Casimir bounds for Cu₄Fe₃ as a ring of 6 with one edge capped

Sites 1, 2, 7 are Fe³⁺ (s = 5/2); sites 3, 4, 5, 6 are Cu²⁺ (s = 1/2). H = Σ J Sᵢ·Sⱼ over 8 bonds (model values, cm⁻¹):
J = 100 on 3–4, 4–5, 5–6
J = 60 on 1–6, 2–3
J = 20 on 1–2, 1–7, 2–7
Bound E₀, the lowest of its 3456 energies, by splitting H into solvable pieces.

Bounds are rounded outwards (lower ones down, upper ones up). Gaps, the slack and its shares come from the printed numbers.

If H is a sum of pieces, E₀ is at least the sum of their lowest eigenvalues. S(A) sums the spins on the sites A, so S(A)² = Σ s(s+1) + 2Σ Sᵢ·Sⱼ. Two such spins of sizes a and b, coupled to c (written a ⊗ b → c), have S(A)·S(B) = [c(c+1) − a(a+1) − b(b+1)]/2. Images are under (1 2)(3 6)(4 5).

Minimizing each bond, E₀ ≥ −3×20×(5/2)×(5/2 + 1) − 2×60×(1/2)×(5/2 + 1) − 3×100×(1/2)×(1/2 + 1) = −960. That would need S₁·S(2,6,7) = −2×8.75 − 1.75 = −19.25, below its minimum −16.25.

A star is a site with some of its neighbours. A linear program shares the couplings among stars:
  10 S₁·S(2,6,7) ≥ −10×(5/2)×(11/2 + 1) = −162.5; likewise S₂·S(1,3,7)
  50 S₃·S(2,4) ≥ −50×(1/2)×(3 + 1) = −100; likewise S₆·S(1,5)
  50 S₄·S(3,5) ≥ −50×(1/2)×(1 + 1) = −50; likewise S₅·S(4,6)
  10 S₇·S(1,2) ≥ −10×(5/2)×(5 + 1) = −150
Pairs in several pieces get their full J: 2×10 = 20 on 1–2, 1–7; 50 + 10 = 60 on 1–6; 2×50 = 100 on 3–4, 4–5 (and pairs equivalent by symmetry). So E₀ ≥ −2×162.5 − 2×100 − 2×50 − 150 = −775. No weights do better: ⟨Sᵢ·Sⱼ⟩ = −7.5 on 1–2, 1–7, 2–7; −1.25 on 1–6, 2–3; −0.75 on 3–4, 5–6; −0.25 on 4–5 obeys all such inequalities at this energy. But it makes S(1,2,7)² = 26.25 + 2×(−3×7.5) = −18.75, below its minimum 0.75.

Adding triangles:
  10 S(1,2,7)² ≥ 10×(1/2)×(3/2) = 7.5
  50 S₃·S(2,4) ≥ −50×(1/2)×(3 + 1) = −100; likewise S₆·S(1,5)
  50 S₄·S(3,5) ≥ −50×(1/2)×(1 + 1) = −50; likewise S₅·S(4,6)
  10 S₁·S₆ ≥ −10×(1/2)×(5/2 + 1) = −17.5; likewise S₂·S₃
Pairs in several pieces get their full J: 50 + 10 = 60 on 1–6; 2×50 = 100 on 3–4, 4–5 (and pairs equivalent by symmetry). Subtract the squares' s(s+1) terms, 30×8.75 = 262.5. So E₀ ≥ 7.5 − 2×100 − 2×50 − 2×17.5 − 262.5 = −590.

S(A)², S(B)² and S(A)·S(B) commute, so mixed pieces are solvable too, bonded or not:
  (15/2) S₁·S(2,6,7) + (75/28) S(2,6,7)² is least at 5/2 ⊗ 7/2 → 1: (15/2)×(−45/4) + (75/28)×(63/4) = −675/16 [2 images]
  (5/2) S(1,3)·S(2,7) + (5/6) S(1,3)² + (5/3) S(2,7)² is least at 3 ⊗ 3 → 0: (5/2)×(−12) + (5/6)×12 + (5/3)×12 = 0 [2 images]
  −(55/7) S₃·S(1,7) + (55/84) S(1,7)² is least at 1/2 ⊗ 3 → 7/2: −(55/7)×(3/2) + (55/84)×12 = −55/14 [2 images]
  50 S₃·S(2,4) + (5/2) S(2,4)² is least at 1/2 ⊗ 3 → 5/2: 50×(−2) + (5/2)×12 = −70 [2 images]
  25 S(3,4,5)² ≥ 25×(1/2)×(3/2) = 75/4; likewise S(4,5,6)²
  −5 S₄·S(2,6) + (5/12) S(2,6)² is least at 1/2 ⊗ 3 → 7/2: −5×(3/2) + (5/12)×12 = −5/2 [2 images]
  −45 S₃·S₅ ≥ −45×(1/2)×(1/2) = −45/4; likewise S₄·S₆
Pairs in several pieces get their full J: 2×15/2 + 2×5/2 = 20 on 1–2; 75/14 + 5/3 + 5/6 − 55/7 = 0 on 1–3; 5 − 5 = 0 on 1–5; 50 + 15/2 + 5/2 = 60 on 1–6; 15/2 + 75/14 + 10/3 + 5/2 + 55/42 = 20 on 1–7; 2×50 = 100 on 3–4, 4–5; 50 − 5 − 45 = 0 on 3–5; 75/14 + 5/2 − 55/7 = 0 on 3–7 (and pairs equivalent by symmetry). Subtract the squares' s(s+1) terms, (55/2)×(35/4) + (1140/7)×(3/4) = 20315/56. So E₀ ≥ −2×675/16 − 2×55/14 − 2×70 + 2×75/4 − 2×5/2 − 2×45/4 − 20315/56 = −585.

Any state's mean energy bounds E₀ from above. A collinear state with 2, 4, 6 down frustrates 1–7 and gives −2×125 − 2×75 − 3×25 + 125 = −350. In a coupled state Sᵢ acts as gᵢS(A) (projection theorem), with g = 1 at first. Joining A to B adds the energy K times the product S(A)·S(B), where K = Σ J gᵢgⱼ over the bonds between them:
  S₄ with S₅, 1/2 ⊗ 1/2 → 0: product (0 − 0.75 − 0.75)/2 = −0.75, K = 100, energy −75.
  S₁ with S₆, 5/2 ⊗ 1/2 → 2: product (6 − 8.75 − 0.75)/2 = −1.75, K = 60, energy −105; g scales by (8.75 − 1.75)/6 = 7/6 and −1/6.
  S₂ with S₃, 5/2 ⊗ 1/2 → 2: product (6 − 8.75 − 0.75)/2 = −1.75, K = 60, energy −105; g scales by (8.75 − 1.75)/6 = 7/6 and −1/6.
  S(1,6) with S(2,3), 2 ⊗ 2 → 2: product (6 − 6 − 6)/2 = −3, K = 20×(7/6)×(7/6) = 245/9, energy −245/3; g scales by 1/2 and 1/2.
  S(1,2,3,6) with S₇, 2 ⊗ 5/2 → 1/2: product (0.75 − 6 − 8.75)/2 = −7, K = 2×20×(7/12) = 70/3, energy −490/3.
So E₀ ≤ −75 − 2×105 − 245/3 − 490/3 = −530, with S = 1/2 carried by S(1,2,3,6,7).

method | certified E₀ | relative gap to −558.32
8 bonds | ≥ −960.00 | 72%
+ 13 stars | ≥ −775.00 | 39%
+ 1 triangle | ≥ −590.00 | 5.7%
14 pieces as above | ≥ −585.00 | 4.8%
best mixed pieces found (<0.1 s) | ≥ −583.61 | 4.5%
SDP, ⟨O†O⟩ ≥ 0 for O linear in the spins (12 moments, <0.1 s) | ≥ −785.86 | 41%
SDP, O quadratic (95 moments, <0.1 s) | ≥ −562.76 | 0.80%
collinear | ≤ −350.00 | 37%
coupled | ≤ −530.00 | 5.1%
diagonalization (blocks ≤ 78, <0.1 s) | −558.33 to −558.32 | 0

Uncertified ⟨Sᵢ·Sⱼ⟩, averaged over images, in the ground state (coupled state in brackets): −4.48 (−4.08) on 1–2, −1.62 (−1.75) on 1–6, −3.94 (−4.08) on 1–7, −0.29 (0.00) on 3–4, −0.58 (−0.75) on 4–5. The last split's slack, −558.32 + 585 = 26.68, divides among its pieces by how far their means in that state (from unrounded correlations) exceed their minima:
piece | mean | minimum | share with images
25 S(3,4,5)² | 21.73 | 18.75 | 22%
−45 S₃·S₅ | −8.3 | −11.25 | 22%
50 S₃·S(2,4) + 2.5 S(2,4)² | −67.85 | −70 | 16%
−5 S₄·S(2,6) + (5/12) S(2,6)² | −0.4 | −2.5 | 16%
2.5 S(1,3)·S(2,7) + (5/6) S(1,3)² + (5/3) S(2,7)² | 1.27 | 0 | 10%
7.5 S₁·S(2,6,7) + (75/28) S(2,6,7)² | −41.05 | −42.1875 | 9%
−(55/7) S₃·S(1,7) + (55/84) S(1,7)² | −3.18 | −55/14 | 6%
Rounding makes the shares total 101%.

Diagonalization finds S = 1/2 for the ground state. It puts other total spins, led by 3/2, above −534.73, so at least 23.59 cm⁻¹ higher.